Boundary terms in a cluster bound for the Hubbard model on the chain at n = 5/6

Spin-½ electrons move on an infinite one-dimensional lattice. The bonds are j–(j+1). Each site has two bonds.

  H = −Σ_bonds t T_ij + Σ_sites U d_i,

with T_ij = Σ_σ (c†_iσ c_jσ + h.c.), n_i = n_i↑ + n_i↓ and d_i = n_i↑ n_i↓. Here t = 1 and U = 1. There are n = 5/6 electrons per site, and e is the ground-state energy per site.

Take 4 consecutive sites, numbered 1 to 4. Which equalities between the means of equivalent operators raise its lower bound on e most, starting from equal weights?

Bounds are rounded outwards (lower ones down, upper ones up). Gaps and percentages come from the printed numbers.

Averaging a ground state over the lattice's symmetries keeps its energy and gives equivalent terms equal means. So if a cluster operator h has the same total coefficient, for each type of term, as one cell of H − μ Σ n_i, then e − (5/6)μ = ⟨h⟩, which is at least the lowest level λ of h over all sectors of particle number and Sᶻ. Each bound has its own best μ, and a cluster's means refer to a mixture of the lowest states of h with the right density. The cluster has the bonds 12 23 34. Equal weights give
  h = −(1/3)(T_12 + T_23 + T_34) + 0.25(d_1 + d_2 + d_3 + d_4) − μ[0.25(n_1 + n_2 + n_3 + n_4)],
and e ≥ −1.2002 at μ ≈ −0.36. The largest sector has 36 states. Some of the means that should agree are (uncertified)
  d_1 0.107, d_2 0.173;
  T_12 1.474, T_23 1.072;
  n_1 0.779, n_2 0.888.

Upper bounds come from trial states. Uncorrelated sites, filled at random so as to minimize just the on-site terms, have energy 0. A Hartree–Fock state with no appreciable local spins and about equal densities on all sites gives e ≤ −1.0562. Matrix-product states of bond dimension 16, 40 and 100 give e ≤ −1.0652, −1.0702 and −1.0712. A gap is the distance from a lower bound to −1.0712, relative to the energy 1.0712 gained over the uncorrelated sites.

If operators F and G are equivalent in the lattice, a multiple of F − G may be added to h, and the best one forces ⟨F⟩ = ⟨G⟩. Below, operators are averaged over the permutations generated by (1 4)(2 3). We write S_i for the spin at i, X_ij = Σ_σ (c†_iσ c_jσ + h.c.) n_i,−σ, Y_ij = Σ_σ (c†_iσ c_jσ + h.c.)(n_i,−σ − n_j,−σ)², S_ij = ½ c†_i σ c_j + h.c. (σ being the Pauli matrices) and R_kij = c†_k↑ c†_k↓ (c_i↓ c_j↑ + c_j↓ c_i↑) + h.c. For the five types of operator whose means disagree most, among simple ones on up to three orbitals, imposing just the most violated relation gives
  n_2 T_34 − n_1 T_23, with mean 0.474: e ≥ −1.1746;
  Y_12 − Y_23, with mean 0.412: e ≥ −1.1840;
  T_12 − T_23, with mean 0.402: e ≥ −1.1813;
  n_2 n_3 − n_1 n_2, with mean 0.209: e ≥ −1.1841;
  X_21 − X_23, with mean 0.178: e ≥ −1.1848.
Each step below makes such trials and keeps the best, reoptimizing all coefficients.
step | F | G | ⟨F⟩, ⟨G⟩ before | both after | lower bound | its rise as a share of the starting gap
1 | n_2 T_34 | n_1 T_23 | 1.222, 0.748 | 0.963 | −1.1746 | 20%
2 | S_2·S_34 | S_1·S_23 | −0.106, −0.142 | −0.117 | −1.1695 | 4.0%
3 | d_2 T_34 | d_1 T_23 | 0.146, 0.100 | 0.128 | −1.1651 | 3.4%
4 | T_12 | T_23 | 1.320, 1.272 | 1.304 | −1.1641 | 0.8%
5 | Y_23 | Y_12 | 0.916, 0.893 | 0.896 | −1.1629 | 0.9%
6 | d_2 | d_1 | 0.143, 0.137 | 0.141 | −1.1620 | 0.7%
7 | X_23 | X_12 | 0.526, 0.519 | 0.526 | −1.1618 | 0.2%
8 | R_234 | R_123 | 0.135, 0.130 | 0.134 | −1.1618 | 0%
9 | X_23 | X_21 | 0.527, 0.522 | 0.527 | −1.1613 | 0.4%

At step 2 the largest mismatch, 0.067 between Y_12 and Y_23, would have gained 0.0007, against 0.0051 for the one kept. Steps 1, 2, 3, 5, 7, 8 and 9 bring in operators that h did not contain. Rounded to three decimals, the final certificate, at μ = −0.295, adds to h
  −0.054(n_2 T_34 − n_1 T_23) − 0.06(S_2·S_34 − S_1·S_23) + 0.046(d_2 T_34 − d_1 T_23) + 0.287(T_12 − T_23) − 0.021(Y_23 − Y_12) + 0.27(d_2 − d_1) + 0.125(X_23 − X_12) + 0.105(R_234 − R_123) + 0.183(X_23 − X_21).
With 0, 1, 2, … electrons the lowest levels are about 0.00, −0.60, −0.916, −0.916, −0.915, −0.64, −0.31, 0.68, 1.59. The proved minimum gives e ≥ −0.9159 − 0.295 × 5/6 ≥ −1.1618. A separate certificate, not shown, has less rounded coefficients, and its own minimum over all particle numbers gives −1.1613.

Optimizing the weights of H's terms imposes 3 relations and gives −1.1631. Whole families, with P_ij = c†_i↑ c†_i↓ c_j↓ c_j↑ + h.c., add to that:
family | more relations | lower bound | share of that gap closed
+ X_ij | 3 | −1.1619 | 1.3%
+ Y_ij | 1 | −1.1621 | 1.1%
+ n_k S_i·S_j | 1 | −1.1624 | 0.8%
+ S_i·S_j | 1 | −1.1625 | 0.7%
+ n_i n_j | 1 | −1.1626 | 0.5%
+ R_kij | 1 | −1.1627 | 0.4%
+ n_k T_ij | 1 | −1.1629 | 0.2%
+ d_k S_i·S_j | 1 | −1.1629 | 0.2%
+ the families on up to two orbitals together | 11 | −1.1613 | 2.0%
+ the families on up to three orbitals together | 17 | −1.1613 | 2.0%
The single families' largest mismatches at the optimized weights are X_13 0.187 against X_24 0.172; Y_23 0.910 against Y_12 0.890; n_2 S_3·S_4 −0.113 against n_1 S_2·S_3 −0.125; S_1·S_2 −0.181 against S_2·S_3 −0.194; n_2 n_3 0.513 against n_1 n_2 0.501; R_123 0.146 against R_234 0.128; n_1 T_23 0.974 against n_2 T_34 0.968; d_2 S_3·S_4 −0.011 against d_1 S_2·S_3 −0.012.
The families n_i d_j, d_i d_j, d_k T_ij, P_ij and S_k·S_ij, with seven relations in all, gain next to nothing alone and have no row. The last row took <0.1 s from a warm start, and the nine chosen relations reach 100% of its gain over their starting point.

The gap 0.0901 of the best bound splits among the terms of H by the difference of their uncertified means:
term | coefficient per site | mean in the bound | in the best trial state | part of the gap
d_i | 1 | 0.1430 | 0.1434 | 0.0004
T_ij | −1 | 1.3043 | 1.2147 | 0.090

Result: −1.1613 ≤ e ≤ −1.0712, a gap of 8.4%. The lower bound comes from the separate certificate for step 9. The best mean-field energy found, −1.0562, is too high by 0.0150 to 0.1051.